Ground state of a quantum graph with three independent loops and three Dirichlet ends

The wires are AB, AH, BC, BE, CD, CE, DF, DG, EF, FH, AO, BO, HO of length 1. On each, the Hamiltonian is −d²/dx². At an end marked O, ψ = 0. At the vertices A to H, ψ is continuous and its outgoing slopes add up to zero. Bound the lowest level λ₁.

Bounds are rounded outwards (lower ones down, upper ones up), and the tabulated energies are rounded up. Gaps come from the printed bounds.

The total length is 13, and cutting DG would isolate a part from O, so rearrangement onto an interval with one free end gives λ₁ ≥ π²/676 ≥ 0.0146.

The torsion function w solves −w″ = 1. Its vertex values, named after the vertices, obey Σ(own − neighbour's)/ℓ = Σℓ/2, summed over a vertex's wires, of lengths ℓ:

6A − 2B − 2H = 3
−A + 4B − C − E = 2
−2B + 6C − 2D − 2E = 3
−2C + 6D − 2F − 2G = 3
−2B − 2C + 6E − 2F = 3
−2D − 2E + 6F − 2H = 3
−2D + 2G = 1
−2A − 2F + 6H = 3

So (A, B, C, D, E, F, G, H) = (182, 255, 371, 419, 355, 355, 447, 207)/56.

wire | ℓ | w, with x from the first end | maximum | ∫w | ∫w²
AB | 1 | 13/4 + 101x/56 − x²/2 | 4.554 at B | 3.985 | 16.024
AH | 1 | 13/4 + 53x/56 − x²/2 | 3.698 at x = 53/56 | 3.557 | 12.667
BC | 1 | 255/56 + 18x/7 − x²/2 | 53/8 at C | 5.673 | 32.538
BE | 1 | 255/56 + 16x/7 − x²/2 | 6.339 at E | 5.530 | 30.845
CD | 1 | 53/8 + 19x/14 − x²/2 | 7.482 at D | 7.137 | 50.998
CE | 1 | 53/8 + 3x/14 − x²/2 | 6.648 at x = 3/14 | 6.565 | 43.114
DF | 1 | 419/56 − 9x/14 − x²/2 | 7.482 at D | 6.994 | 49.027
DG | 1 | 419/56 + x − x²/2 | 7.982 at G | 7.815 | 61.104
EF | 1 | 355/56 + x/2 − x²/2 | 181/28 at x = 1/2 | 6.423 | 41.251
FH | 1 | 355/56 − 15x/7 − x²/2 | 6.339 at F | 5.101 | 26.606
AO | 1 | 13/4 − 11x/4 − x²/2 | 13/4 at A | 41/24 | 3.800
BO | 1 | 255/56 − 227x/56 − x²/2 | 4.554 at B | 2.360 | 7.299
HO | 1 | 207/56 − 179x/56 − x²/2 | 3.696 at H | 1.932 | 4.871

For a positive function, the least value of −w″/w is a lower bound (Barta), so λ₁ ≥ 1/max w ≥ 0.1252. As a trial state, w gives λ₁ ≤ ∫w/∫w² ≈ 64.78/380.1, at most 0.1705.

A bound on λ₂ comes from the trace of the Green function. Between vertices it is the inverse R of the conductance matrix, and 280R has the lower triangle

A: 140
B: 70 153
C: 70 133 273
D: 70 117 217 353
E: 70 129 189 181 257
F: 70 101 161 209 173 257
G: 70 117 217 353 181 209 633
H: 70 57 77 93 81 109 93 153

Setting ψ = 0 at all vertices lowers no level, and reduces Σ1/λₙ by T = Σℓ(Rᵤᵤ + Rᵤᵥ + Rᵥᵥ)/3 = (363 + 363 + 559 + 539 + 843 + 719 + 819 + 1339 + 687 + 519 + 140 + 153 + 153)/840 = 257/30. It leaves the lowest levels π² and π². So 1/λ₁ ≤ T + 1/π², or λ₁ ≥ 0.1153, and 1/λ₂ ≤ T + 2/π² − 1/0.1705, or λ₂ ≥ 0.344.

With more digits, the energy of w is 64.780/380.14 ≈ 0.1704, and its variance is 13/380.14 − 0.1704² ≈ 0.00516. Temple's bound is 0.1704 − 0.00516/(0.344 − 0.1704), so λ₁ ≥ 0.1406, above Barta's 0.1252. Each further step solves −v″ = w and replaces w by v. The table gives its energy and variance, and Temple's bound both with λ₂ ≥ 0.344 and with λ₂ ≥ 1, which an exact count of levels proves.

step | upper | variance | lower, with 0.344 | with 1 | smaller gap/upper | time so far
1 | 0.17041 | 0.00516 | 0.1406 | 0.1641 | 3.7% | <1 ms
2 | 0.167571 | 5.85×10⁻⁵ | 0.167239 | 0.167500 | 0.042% | 2 ms
3 | 0.16750921 | 1.4×10⁻⁶ | 0.1675012 | 0.1675075 | 0.0010% | 4 ms
4 | 0.167507636 | 3.7×10⁻⁸ | 0.167507426 | 0.167507591 | 2.7×10⁻⁵% | 6 ms